A particle in a wavy disc with the harmonics 1, 2 and 6

A hard wall follows (ρ cos t, ρ sin t), with ρ = 1 + 0.4 cos t + 0.1 cos 2t − 0.02 cos 6t. Bound the lowest eigenvalue λ of the continuum −∇² inside.

Bounds, including those on the sums u and v, are rounded outwards (lower ones down, upper ones up). Percentages come from the printed bounds.

The area is 1.0852π, so Faber–Krahn gives λ ≥ 5.329. In polar coordinates, these two sums solve −∇²ψ = k²ψ exactly, for k = 2.29 and 2.35:

u = J₀(2.29r) + 0.94 J₁(2.29r) cos θ + 0.51 J₂(2.29r) cos 2θ − 0.22 J₃(2.29r) cos 3θ + 0.89 J₄(2.29r) cos 4θ − 2.3 J₅(2.29r) cos 5θ + 1.7 J₆(2.29r) cos 6θ
v = J₀(2.35r) + 1.1 J₁(2.35r) cos θ + 0.5 J₂(2.35r) cos 2θ − 0.16 J₃(2.35r) cos 3θ + 0.93 J₄(2.35r) cos 4θ − 2.5 J₅(2.35r) cos 5θ + 2 J₆(2.35r) cos 6θ

Along the part of the wall that symmetry doesn't repeat, with each term rounded to five decimals and left out if that gives zero:

t | r | u on the wall | v on the wall
0° | 1.480 | −0.36234 + 0.17270 + 0.24008 − 0.08181 + 0.16694 − 0.16304 + 0.03668 = 0.00921 | −0.37700 + 0.16126 + 0.23065 − 0.06143 + 0.18697 − 0.19622 + 0.04926 = −0.00651
15° | 1.473 | −0.35933 + 0.17290 + 0.20857 − 0.05749 + 0.08239 − 0.04141 = 0.00563 | −0.37453 + 0.16312 + 0.20058 − 0.04319 + 0.09231 − 0.04985 = −0.01156
30° | 1.416 | −0.33119 + 0.19841 + 0.12278 − 0.07388 + 0.11837 − 0.02923 = 0.00526 | −0.35043 + 0.19899 + 0.11899 − 0.08300 + 0.14281 − 0.03933 = −0.01197
45° | 1.283 | −0.23822 + 0.24058 + 0.04635 − 0.11024 + 0.06405 = 0.00252 | −0.26499 + 0.25945 + 0.03526 − 0.12461 + 0.07764 = −0.01725
60° | 1.130 | −0.09099 + 0.22288 − 0.11666 + 0.05126 − 0.03681 − 0.02614 + 0.00869 = 0.01223 | −0.12250 + 0.25022 − 0.11629 + 0.03931 − 0.04186 − 0.03183 + 0.01178 = −0.01117
75° | 1.017 | 0.04009 + 0.13006 − 0.18507 + 0.02880 + 0.02582 − 0.03149 = 0.00821 | 0.00784 + 0.14872 − 0.18590 + 0.02220 + 0.02947 − 0.03847 = −0.01614
90° | 0.920 | 0.16275 − 0.19179 + 0.03642 − 0.00275 = 0.00463 | 0.13159 − 0.19373 + 0.04169 − 0.00374 = −0.02419
105° | 0.810 | 0.30822 − 0.14155 − 0.14099 − 0.01659 + 0.01151 + 0.01098 = 0.03158 | 0.27996 − 0.16543 − 0.14319 − 0.01289 + 0.01322 + 0.01348 = −0.01485
120° | 0.730 | 0.41431 − 0.27070 − 0.07006 − 0.01792 − 0.00786 + 0.00348 + 0.00073 = 0.05198 | 0.38902 − 0.31824 − 0.07139 − 0.01395 − 0.00904 + 0.00427 + 0.00100 = −0.01833
135° | 0.717 | 0.43122 − 0.38134 − 0.01209 − 0.01471 − 0.00452 = 0.01856 | 0.40646 − 0.44870 − 0.00942 − 0.01692 − 0.00555 = −0.07413
150° | 0.724 | 0.42276 − 0.46799 + 0.06914 − 0.00760 − 0.00577 − 0.00069 = 0.00985 | 0.39773 − 0.55042 + 0.07046 − 0.00875 − 0.00710 − 0.00095 = −0.09903
165° | 0.700 | 0.45339 − 0.51776 + 0.11388 + 0.01135 + 0.00673 + 0.00148 = 0.06907 | 0.42935 − 0.60987 + 0.11617 + 0.00884 + 0.00774 + 0.00181 = −0.04596
180° | 0.680 | 0.47970 − 0.53136 + 0.12562 + 0.01484 + 0.01206 + 0.00495 + 0.00048 = 0.10629 | 0.45654 − 0.62667 + 0.12824 + 0.01157 + 0.01388 + 0.00609 + 0.00066 = −0.00969

A fine grid with a bound on the second derivative proves u ≥ 0.0022 and v ≤ −0.0064 on the whole wall. As v(0) = 1, a nodal domain of v lies inside, so λ ≤ 2.35² = 5.5225. If u were negative somewhere inside, that nodal domain would have the level 2.29², and so by Faber–Krahn an area of at least 1.102π. The area 1.0852π is too small. So u is positive, and by Barta λ ≥ 2.29² = 5.2441, which falls short of the first bound. Linear programs for the coefficients, which must leave a margin for the gaps in the grid, give:

highest order | lower | upper | gap/upper | time
0 | 2.64 | none found | – | 0.2 s
1 | 4.40 | 6.86 | 36% | 0.4 s
2 | 5.17 | 5.58 | 7.3% | 0.4 s
4 | 5.18 | 5.56 | 6.8% | 0.6 s
7 | 5.27 | 5.46 | 3.5% | 0.9 s
11 | 5.355 | 5.385 | 0.56% | 1.3 s
17 | 5.358 | 5.383 | 0.46% | 1.7 s

The best lower bound, 5.358, beats Faber–Krahn by 0.54%.